The saturation field of the spin-1 XXZ chain with single-ion anisotropy and biquadratic exchange

Each site n ∈ ℤ has a spin Sₙ of length 1 (ħ = 1), and

H = H₀ − h Sᶻ_total, with H₀ = Σₙ [SˣₙSˣₙ₊₁ + SʸₙSʸₙ₊₁ + 2 SᶻₙSᶻₙ₊₁ − 0.5 (Sᶻₙ)² − (Sₙ·Sₙ₊₁)²].

Bracket h_sat, the least h at which the polarized state is a ground state.

Bounds and percentage ranges are rounded outwards (lower ends down, upper ends up). Excesses come from the printed numbers.

The polarized state has ⟨H₀⟩ = 2 × 1 − 0.5 × 1 − 1 = 0.5 per site. A magnon (one spin lowered by a step) of momentum k costs h + T(k), with T(k) = −3.5 + 2 cos k.

With u = cos k, h + T = h + 2u − 3.5. This is h − 1.5 at k = 0 and h − 5.5 at k = π. Over all k, the largest root in h occurs at k = π. Below it a magnon lowers the energy, so h_sat ≥ h₁ = 5.5, where h + T = 2(u + 1).

N magnons that change H₀ by E prove h_sat ≥ −E/N. A site named twice is lowered twice. On Bloch sums of the magnon pairs S₁S₁, S₁S₂, S₁S₃ and S₁S₄ with momentum 0, H₀ changes by [[−12, 4, 0, 0], [4, −6, 2, 0], [0, 2, −7, 2], [0, 0, 2, −7]], with lowest level at most −14.1279, so h_sat ≥ 7.0639, above h₁. Each row below limits the span from the first magnon to the last, in sites, which cramps the larger N.

N | greatest span | states | momentum | mean span | h_sat ≥ | above h₁?
2 | 48 | 49 | 0 | 0.3 | 7.0645 | yes
3 | 24 | 324 | π | 11.5 | 6.5332 | yes
4 | 12 | 430 | 0 | 7.0 | 7.0194 | yes
5 | 8 | 378 | π | 6.3 | 6.5087 | yes
6 | 6 | 216 | 0 | 5.3 | 6.3636 | yes

The two magnons favour S₁S₁ (76%), S₁S₂ (22%) and S₁S₃ (2.0%).

From above, H is the sum of the translates of

K = Sˣ₁Sˣ₂ + Sʸ₁Sʸ₂ + 2 Sᶻ₁Sᶻ₂ − (1/4) [(Sᶻ₁)² + (Sᶻ₂)²] − (S₁·S₂)² − h[(1/2) (Sᶻ₁ + Sᶻ₂)],

whose polarized state lies below all its states with 1, 2, 3 and 4 magnons beyond h ≈ 5.500, 7.57603, 1.833 and 0.000, so h_sat ≤ 7.577. Longer runs of sites, and added terms that cancel between translates, give these upper bounds:

cluster | equal shares | best terms added | excess over 7.0645 | time
S₁S₂ | 7.577 | 7.577 | 7.3% | 0.04 s
S₁S₂S₃ | 8.894 | 7.237 | 2.4% | 0.06 s
S₁…S₄ | 8.682 | 7.121 | 0.80% | 0.1 s
S₁…S₅ | 8.433 | 7.083 | 0.26% | 0.3 s

So 7.0645 ≤ h_sat ≤ 7.083, which exceeds h₁ by 28.4 to 28.8%. The lower bound comes from the row with N = 2 and greatest span 48, and the upper from the row S₁…S₅, by separate certificates that are not printed.

With coupling g on (Sₙ·Sₙ₊₁)², and 2, 3 and 4 magnons kept within spans of only 32, 16 and 10 sites, which can understate or hide their binding:

g | h₁ | reached at | from 2 to 4 magnons | best upper bound on S₁…S₅
−0.25 | 5.5 | k = π | not needed | 5.5001
−0.5 | 5.5 | k = π | 5.8735 (N = 2) | 5.9152
−1.5 | 5.5 | k = π | 8.2949 (N = 2) | 8.3044
−2 | 5.5 | k = π | 9.5347 (N = 2) | 9.5406
−3 | 5.5 | k = π | 12.0240 (N = 2) | 12.0269